Replacing the long-range repulsion in p-xylylene by a short-range lower bound

The molecule is C₈H₈, with the SMILES C=C1C=CC(=C)C=C1. Its eight carbons, numbered in that order, have one π orbital each, and the eight bonds are 1–2–3–4–5–6, 7–8, 2–8 and 5–7. The Hamiltonian is H = −t Σ hᵢⱼ + U Σ nᵢ↑nᵢ↓ + Σ Vᵢⱼ(nᵢ − 1)(nⱼ − 1), where hᵢⱼ = Σσ (c†ᵢσ cⱼσ + h.c.) hops along a bond. Here t = 2.4 eV and U = 11.13 eV. The geometry is idealized as flat, with bonds of 1.4 Å, regular rings and radial bonds from the rings. The last sum has each pair of atoms once. At r Å apart, Vᵢⱼ is the Mataga–Nishimoto form U/(1 + Ur/14.4) rounded to 0.01 eV, which at the shortest distances gives 5.35 eV at 1.40 Å, 3.87 eV at 2.425 Å and 3.52 eV at 2.80 Å.

E₀ is the lowest energy of this finite Pariser–Parr–Pople model with eight π electrons. How much of the repulsion can a short-range model keep, while staying below it as an operator?

Bounds are rounded outwards (lower ones down, upper ones up), and the uniform repulsion W is rounded down. Errors come from the printed numbers.

Up to one-body terms the repulsion is ½Σᵢⱼ Vᵢⱼnᵢnⱼ, with Vᵢᵢ = U. Its rows for inequivalent atoms are:
atom 1: 11.13, 5.35, 3.87, 2.88, 2.62, 2.09, 2.88, 3.87
atom 2: 5.35, 11.13, 5.35, 3.87, 3.52, 2.62, 3.87, 5.35
atom 3: 3.87, 5.35, 11.13, 5.35, 3.87, 2.88, 3.52, 3.87

Put xᵢ = nᵢ − 1, so that Σxᵢ = 0; all eigenvalues below are on such neutral vectors. If V − W is positive semidefinite on them, dropping ½x·(V − W)x can only lower the energy. This is Onsager's argument, and it leaves the repulsion W and a one-body potential. The simpler model's ground state, tried in the full H, also gives an upper bound. A uniform on-site W can be as large as V's least eigenvalue, 4.573 eV, whose charge pattern is (0.12, −0.47, 0.37, −0.37, 0.47, −0.12, −0.37, 0.37). With W = 4.57 eV, the dropped term's mean in H's numerical ground state is spread over V's eigenvectors as follows.

eigenvalue v | ⟨x²⟩ along it | ½(v − 4.57)⟨x²⟩
4.573 | 0.5694 | 0.001
5.112 | 0.4476 | 0.121
5.430 | 0.4822 | 0.207
6.092 | 0.3684 | 0.280
7.770 | 0.1862 | 0.298
9.090 | 0.1267 | 0.286
12.115 | 0.1124 | 0.424

A small semidefinite program then chooses, for each of three ranges, a W that is positive semidefinite on neutral vectors and makes that mean nearly least, and V − W ⪰ 0 is checked exactly after rounding. The table has one entry of each symmetry class where some W isn't 0.

atom or pair | V | W on-site | W up to one bond | W up to two bonds
1 | 11.13 | 7.20 | 6.23 | 8.64
2 | 11.13 | 3.52 | 4.44 | 7.43
3 | 11.13 | 5.05 | 7.25 | 7.60
1–2 | 5.35 | 0 | −0.24 | 2.48
2–3 | 5.35 | 0 | 0.43 | 1.86
3–4 | 5.35 | 0 | 1.83 | 1.83
1–3 | 3.87 | 0 | 0 | 1.02
2–4 | 3.87 | 0 | 0 | 0.36
3–8 | 3.87 | 0 | 0 | 0.35

Each interacting model's energy is certified by Cholesky factorization in every spin sector, in about 4.4 s. The best determinant found, which breaks spin symmetry with |n↑ − n↓| up to 0.78, gives −12.801 eV, which is 1.581 eV above the last row's upper bound. Errors are measured from that bound, as shares of this correlation energy.

W | largest eigenvalue of V − W | dropped term's mean in H's state | Σ⟨nᵢ↑nᵢ↓⟩ in the simpler model | E₀ ≥ | E₀ ≤ | lower bound's error
none (Hartree) | 12.12 | 6.857 | 2.00 | −23.820 | −11.335 | 597%
uniform on-site | 7.55 | 1.617 | 1.34 | −16.222 | −14.109 | 116%
on-site | 6.99 | 1.158 | 1.26 | −15.695 | −14.200 | 83%
up to one bond | 6.67 | 0.464 | 1.21 | −14.895 | −14.320 | 32%
up to two bonds | 0.57 | 0.135 | 1.16 | −14.520 | −14.380 | 8.7%
all of V | 0.00 | 0.000 | 1.15 | −14.383 | −14.382 | –

Cutting V off in the fluctuations x, while keeping the one-body potential, isn't safe. Taking U alone or U and the bonds' Vᵢⱼ as W leaves least eigenvalues of −6.56 and −7.74 eV in V − W, and gives energies of about −9.837 and −14.528 eV, the first of which is above E₀.